CO¹³⁺ at a bond length of 0.3: bounding the mean of (2z² − x² − y²)/2 from both sides by a moment bootstrap

An electron moves around two fixed nuclei on the z axis: A, of charge 8, at z = −0.15, and B, of charge 6, at z = 0.15. Its distances are a from A and b from B. E is the ground-state energy. In atomic units, without the constant Coulomb energy between A and B,
  H = −∇²/2 + V, with V = −8/a − 6/b.
Take it as known from a trial state that E ≤ −54.2725. The trial state's other means are not bounds, however. The task is to bound the mean of (2z² − x² − y²)/2 in the exact state, without a basis set.

Use the prolate spheroidal coordinates λ = 10(a + b)/3 and μ = 10(a − b)/3, and let p = λ² − μ², so that λ ≥ 1, −1 ≤ μ ≤ 1 and V = 40μ/(3p) − 280λ/(3p). The lowest state is unique and has no nodes, so it is a function of λ and μ. With Δ = ∇²,
  |∇λ|² = 400(λ² − 1)/(9p), |∇μ|² = 400(1 − μ²)/(9p), ∇λ·∇μ = 0, Δλ = 800λ/(9p), Δμ = −800μ/(9p).
The quantity to bound is the mean of O = 9/800 − 9λ²/800 − 9μ²/800 + 27λ²μ²/800. In the trial state, which comes from a large variational calculation, this mean is about 0.0126 (computed).

Let ψ be the lowest state, ⟨X⟩ the mean of X with weight |ψ|², and g = ∇ ln ψ. For any function f, ⟨f(H − E)⟩ = 0, which after integrating by parts reads
  ⟨f|g|²/2 + f(V − E) − Δf/4⟩ = 0.
For any vector field Y, integrating by parts gives
  ⟨Y·g + div Y/2⟩ = 0,
where div(h∇v) = ∇h·∇v + hΔv. Here Y and ∇f must stay bounded near the charges, have no jumps, and grow at most like a power, so that no boundary term is left. The bootstrap keeps a few of these identities, forgets that they come from a wave function, and allows any probability distribution of the configuration and of g that satisfies them. The bound is the most extreme mean of any allowed distribution. An identity that this distribution already satisfies can't improve it alone. One that it violates may not either, if other distributions tie with it. To prove a bound, add the identities with multipliers, so that f and Y become sums. Completing the square in g gives
  ⟨f(V − E) − Δf/4 + div Y/2 − |Y|²/(2f)⟩ ≤ 0, provided that f ≥ 0.
As f ≥ 0, this stays true with E raised to −54.2725. Call the function in these brackets U. Then if O + U ≥ C everywhere, ⟨O⟩ ≥ C, and if O − U ≤ C everywhere, ⟨O⟩ ≤ C. “Proved” means that this was verified rigorously for all configurations by Bernstein subdivision. Proved bounds are rounded outwards. Limits are for ε → 0⁺, and a vanishing probability can still add to a mean that is large there. The distributions are rounded, so they meet even the kept identities only to within about 3% of their terms.

Each round scans a list of 26 simple identities (27 for the upper bound) for single additions, taking each f with its matching Y. It also looks for groups, by adding all the identities up to some degree and, if they gain, dropping the least useful in turn. It sets aside additions that gain too little, are numerically doubtful, or would bring more than 6 new identities or 14 in all. Of the rest it keeps the one with the largest estimate of ln(old gap/new gap)/(n + 1), even if another has a better bound. Here n is the number of identities added, and the gap is to the trial state's mean of O. Any other additions shown are picked afterwards, and only if their bounds are worse and don't nearly tie. The tests on the distributions also come afterwards, and play no part in the choice.

First the lower bound. Start with (1) and (2):
  (1) f = 1: ⟨|g|²⟩/2 + 40⟨μ/p⟩/3 − 280⟨λ/p⟩/3 − E = 0.
  (2) Y = ∇λ: ⟨∇λ·g⟩ + 400⟨λ/p⟩/9 = 0.
No bound is found with these alone, so the search first adds (3) and (4):
  (3) f = λ³: ⟨λ³|g|²⟩/2 + 200⟨λ/p⟩/3 − 400⟨λ³/p⟩/3 − 280⟨λ⁴/p⟩/3 + 40⟨λ³μ/p⟩/3 − E⟨λ³⟩ = 0.
  (4) Y = λ³∇λ: ⟨λ³∇λ·g⟩ + 1000⟨λ⁴/p⟩/9 − 200⟨λ²/p⟩/3 = 0.
With f = 0.00016λ³ − 0.00011 and Y = (0.0002 + 0.0002λ³)∇λ, ⟨O⟩ ≥ −0.029 is proved.
The allowed distribution with the smallest ⟨O⟩ is about this one (computed), which no wave function has:
  probability 0.88 at λ = 2.09, μ = −0.02 (0.31 from A), with g = −1.5∇λ
  probability 0.12 at λ = 1.05, μ = −1 (on the axis, 0.0075 from A), with g = −5.74∇λ

Round 1. Some of the candidate identities, tested on this distribution with E = −54.2725:
  (5) Y = ∇μ: ⟨∇μ·g⟩ − 400⟨μ/p⟩/9 = 0.
    Here the left side is 0 + 52.2 ≈ 52.2.
  (6) Y = λμ²∇λ: ⟨λμ²∇λ·g⟩ + 200⟨λ²μ²/p⟩/3 − 200⟨μ²/p⟩/9 = 0.
    Here the left side is −32.2 + 86.1 − 26.0 ≈ 27.9.
  (7) Y = μ∇μ: ⟨μ∇μ·g⟩ + 200⟨1/p⟩/9 − 200⟨μ²/p⟩/3 = 0.
    Here the left side is 0 + 30.5 − 78.1 ≈ −47.6.
  (8) Y = μ∇λ: ⟨μ∇λ·g⟩ + 400⟨λμ/p⟩/9 = 0.
    Here the left side is 31.5 − 55.0 ≈ −23.5.
  (9) Y = λ∇μ: ⟨λ∇μ·g⟩ − 400⟨λμ/p⟩/9 = 0.
    Here the left side is 0 + 55.0 ≈ 55.0.
Adding identities to those kept so far would give (computed):
  (5): ⟨O⟩ ≥ −0.027
  (6): ⟨O⟩ ≥ −0.012
  (7): ⟨O⟩ ≥ −0.019
  (8): ⟨O⟩ ≥ −0.028
  (9): ⟨O⟩ ≥ −0.027
Keep (6). With f = 0.00017 + 0.00016λ³ and Y = (0.000008 + 0.00024λ³ + 0.0008λμ²)∇λ, ⟨O⟩ ≥ −0.013 is proved.
The allowed distribution with the smallest ⟨O⟩ is about this one (computed), which no wave function has:
  probability 0.44 at λ = 2.24, μ = −0.03 (0.33 from A), with g = −1.38∇λ
  probability 0.35 at λ = 1, μ = −0.1 (between A and B, 0.14 from A), with g = −0.776∇λ
  probability 0.21 at λ = 1.26, μ = −1 (on the axis, 0.039 from A), with g = −3.05∇λ
  probability 0.24ε at λ = 1, μ = ε − 1 (at A), with g = −3.18∇λ

Round 2. Some of the candidate identities, tested on this distribution with E = −54.2725:
  (10) f = μ: ⟨μ|g|²⟩/2 + 200⟨μ/p⟩/9 − 280⟨λμ/p⟩/3 + 40⟨μ²/p⟩/3 − E⟨μ⟩ = 0.
    Here the left side is −43.9 − 11.5 + 57.1 + 6.4 − 14.0 ≈ −5.9.
  (8) as above.
    Here the left side is 29.1 − 27.2 ≈ 1.9.
  (5) as above.
    Here the left side is 0 + 22.9 ≈ 22.9.
  (7) as above.
    Here the left side is 0 + 20.4 − 32.1 ≈ −11.7.
  (11) Y = λ∇λ: ⟨λ∇λ·g⟩ + 200⟨λ²/p⟩/3 − 200⟨1/p⟩/9 = 0.
    Here the left side is −84.3 + 98.7 − 20.4 ≈ −6.0.
  (12) f = λ: ⟨λ|g|²⟩/2 − 200⟨λ/p⟩/9 − 280⟨λ²/p⟩/3 + 40⟨λμ/p⟩/3 − E⟨λ⟩ = 0.
    Here the left side is 88 − 25 − 138 − 8 + 87 ≈ 4.
Adding identities to those kept so far would give (computed):
  (8) and (10): no gain (meaning under about 1% of what is left to gain)
  (5): ⟨O⟩ ≥ −0.0092
  (5) and (7): ⟨O⟩ ≥ −0.0011
  (11): ⟨O⟩ ≥ −0.0118
  (11) and (12): ⟨O⟩ ≥ −0.0116
  (7): ⟨O⟩ ≥ −0.0094
Keep (5) and (7). With f = 0.00479 + 0.000142λ³ and Y = (0.00638 + 0.00022λ³ + 0.0014λμ²)∇λ + (0.0016 − 0.0027μ)∇μ, ⟨O⟩ ≥ −0.0015 is proved.
The allowed distribution with the smallest ⟨O⟩ is about this one (computed), which no wave function has:
  probability 0.532 at λ = 1.74, μ = −0.16 (0.24 from A), with g = −1.37∇λ − 0.37∇μ
  probability 0.29 at λ = 1.1, μ = −0.61 (0.074 from A), with g = −1.46∇λ − 0.652∇μ
  probability 0.15 at λ = 1.83, μ = −1 (on the axis, 0.12 from A), with g = −1.82∇λ − 0.76∇μ
  probability 0.028 at λ = 3.8, μ = 0 (in the midplane), with g = −1.47∇λ − 0.13∇μ
  probability 0.19ε at λ = 1 + ε, μ = 1 (at B), with g = −1.62∇λ + 0.22∇μ

Round 3. Some of the candidate identities, tested on this distribution with E = −54.2725:
  (9) as above.
    Here the left side is −11.9 + 13.5 ≈ 1.6.
  (13) Y = μ²∇μ: ⟨μ²∇μ·g⟩ + 400⟨μ/p⟩/9 − 800⟨μ³/p⟩/9 = 0.
    Here the left side is −2.42 − 9.26 + 4.28 ≈ −7.40.
  (11) as above.
    Here the left side is −71.9 + 86.1 − 15.2 ≈ −1.0.
  (12) as above.
    Here the left side is 58 − 20 − 121 − 4 + 88 ≈ 1.
  (10) as above.
    Here the left side is −16.9 − 4.6 + 28.3 + 3.9 − 22.4 ≈ −11.7.
  (8) as above.
    Here the left side is 18.5 − 13.5 ≈ 5.0.
Adding identities to those kept so far would give (computed):
  (9): no gain
  (13): ⟨O⟩ ≥ 0.0033
  (11): no gain
  (11) and (12): no gain
  (8) and (10): ⟨O⟩ ≥ 0.0024
Keep (13). With f = 0.01041 + 0.000034λ³ and Y = (0.0138 + 0.00002λ³ + 0.0019λμ²)∇λ + (0.00424 − 0.0064μ − 0.0012μ²)∇μ, ⟨O⟩ ≥ 0.0029 is proved.
One more round was tried, but did not end in a better proved bound.

Now the upper bound. Start with (1) and (2).
No bound is found with these alone, so the search first adds (14) and (15):
  (14) f = λ²: ⟨λ²|g|²⟩/2 + 200⟨1/p⟩/9 − 200⟨λ²/p⟩/3 − 280⟨λ³/p⟩/3 + 40⟨λ²μ/p⟩/3 − E⟨λ²⟩ = 0.
  (15) Y = λ²∇λ: ⟨λ²∇λ·g⟩ + 800⟨λ³/p⟩/9 − 400⟨λ/p⟩/9 = 0.
With f = 0.00053λ² − 0.0004 and Y = (0.0008 + 0.0003λ²)∇λ, ⟨O⟩ ≤ 0.136 is proved.

Round 1. Some of the candidate identities:
  (16) Y = λμ∇μ: ⟨λμ∇μ·g⟩ + 200⟨λ/p⟩/9 − 200⟨λμ²/p⟩/3 = 0.
Adding identities to those kept so far would give (computed):
  (16): ⟨O⟩ ≤ 0.063
  (5): ⟨O⟩ ≤ 0.125
  (7): ⟨O⟩ ≤ 0.080
Keep (16). With f = 0.0007 + 0.0007λ² and Y = (0.002 + 0.0006λ²)∇λ − 0.0024λμ∇μ, ⟨O⟩ ≤ 0.065 is proved.
The allowed distribution with the largest ⟨O⟩ is about this one (computed), which no wave function has:
  probability 0.69 at λ = 1.25, μ = −0.72 (0.080 from A), with g = −1.64∇λ − 1.2∇μ
  probability 0.31 at λ = 2.74, μ = −1 (on the axis, 0.26 from A), with g = −1.09∇λ − 1.1∇μ

Round 2. Some of the candidate identities, tested on this distribution with E = −54.2725:
  (10) as above.
    Here the left side is −31.5 − 11.6 + 67.7 + 5.2 − 43.8 ≈ −14.0.
  (8) as above.
    Here the left side is 34.5 − 32.2 ≈ 2.3.
  (17) Y = μ²∇λ: ⟨μ²∇λ·g⟩ + 400⟨λμ²/p⟩/9 = 0.
    Here the left side is −29.1 + 24.8 ≈ −4.3.
  (11) as above.
    Here the left side is −75.0 + 92.7 − 15.7 ≈ 2.0.
  (18) f = μ²: ⟨μ²|g|²⟩/2 − 200⟨1/p⟩/9 + 200⟨μ²/p⟩/3 − 280⟨λμ²/p⟩/3 + 40⟨μ³/p⟩/3 − E⟨μ²⟩ = 0.
    Here the left side is 25.0 − 15.7 + 26.0 − 52.2 − 3.9 + 36.2 ≈ 15.4.
Adding identities to those kept so far would give (computed):
  (8) and (10): ⟨O⟩ ≤ 0.056
  (17): ⟨O⟩ ≤ 0.057
  (11): no gain
  (8): ⟨O⟩ ≤ 0.062
  (17) and (18): ⟨O⟩ ≤ 0.046
Keep (17) and (18). With f = 0.00003 + 0.00071λ² + 0.0012μ² and Y = (0.0018 + 0.0007λ² − 0.00003μ²)∇λ − 0.0017λμ∇μ, ⟨O⟩ ≤ 0.047 is proved.
The allowed distribution with the largest ⟨O⟩ is about this one (computed), which no wave function has:
  probability 0.74 at λ = 1.28, μ = −0.49 (0.12 from A), with g = −1.98∇λ − 0.72∇μ
  probability 0.26 at λ = 2.76, μ = −1 (on the axis, 0.26 from A), with g = −1.07∇λ − 0.707∇μ
  probability 0.34ε at λ = 1, μ = ε − 1 (at A), with g = −1.27∇λ − 0.876∇μ

Round 3. Some of the candidate identities, tested on this distribution with E = −54.2725:
  (5) as above.
    Here the left side is −12.9 + 20.8 ≈ 7.9.
  (9) as above.
    Here the left side is −16.5 + 27.1 ≈ 10.6.
  (10) as above.
    Here the left side is −23.3 − 10.4 + 57.0 + 4.5 − 33.8 ≈ −6.0.
  (8) as above.
    Here the left side is 26.9 − 27.1 ≈ −0.2.
  (7) as above.
    Here the left side is 6.3 + 16.4 − 22.4 ≈ 0.3.
  (11) as above.
    Here the left side is −72.2 + 89.1 − 16.4 ≈ 0.5.
Adding identities to those kept so far would give (computed):
  (5): ⟨O⟩ ≤ 0.041
  (9): ⟨O⟩ ≤ 0.040
  (5), (7), (8), (10) and (11): ⟨O⟩ ≤ 0.028
Keep (5), (7), (8), (10) and (11). Leaving one of them out would give, for example (computed):
  (5), (7), (8) and (10) alone: ⟨O⟩ ≤ 0.037
  (5), (8), (10) and (11) alone: ⟨O⟩ ≤ 0.035
With f = 0.0184 − 0.0036μ + 0.000724λ² + 0.0037μ² and Y = (0.02516 + 0.004λ − 0.005μ + 0.0001λ² + 0.0002μ²)∇λ + (0.0075 − 0.02μ + 0.0031λμ)∇μ, ⟨O⟩ ≤ 0.0289 is proved.
The allowed distribution with the largest ⟨O⟩ is about this one (computed), which no wave function has:
  probability 0.591 at λ = 1.53, μ = −0.33 (0.18 from A), with g = −1.53∇λ − 0.578∇μ
  probability 0.12 at λ = 1.11, μ = −0.62 (0.074 from A), with g = −1.43∇λ − 0.774∇μ
  probability 0.095 at λ = 3, μ = 1 (on the axis, 0.30 from B), with g = −1.33∇λ + 0.13∇μ
  probability 0.073 at λ = 2.4, μ = −1 (on the axis, 0.21 from A), with g = −1.36∇λ − 0.672∇μ
  probability 0.064 at λ = 1.27, μ = −1 (on the axis, 0.041 from A), with g = −1.33∇λ − 0.877∇μ
  probability 0.057 at λ = 1, μ = 0.75 (between A and B, 0.038 from B), with g = −1.38∇λ + 0.28∇μ

Round 4. Some of the candidate identities, tested on this distribution with E = −54.2725:
  (6) as above.
    Here the left side is −37.2 + 38.1 − 6.4 ≈ −5.5.
  (19) Y = λμ∇λ: ⟨λμ∇λ·g⟩ + 200⟨λ²μ/p⟩/3 − 200⟨μ/p⟩/9 = 0.
    Here the left side is 12.2 − 24.3 + 4.1 ≈ −8.0.
  (9) as above.
    Here the left side is −11.9 + 11.9 ≈ 0.0.
Adding identities to those kept so far would give (computed):
  (6): ⟨O⟩ ≤ 0.0210
  (19): ⟨O⟩ ≤ 0.0277
  (9): no gain
Keep (6). With f = 0.008706 − 0.00176μ + 0.000572λ² + 0.0023μ² and Y = (0.01083 + 0.003λ − 0.0023μ + 0.0004λ² + 0.0035μ² − 0.0023λμ²)∇λ + (0.004 − 0.006μ − 0.0018λμ)∇μ, ⟨O⟩ ≤ 0.0214 is proved.

Together, 0.0029 ≤ ⟨O⟩ ≤ 0.0214.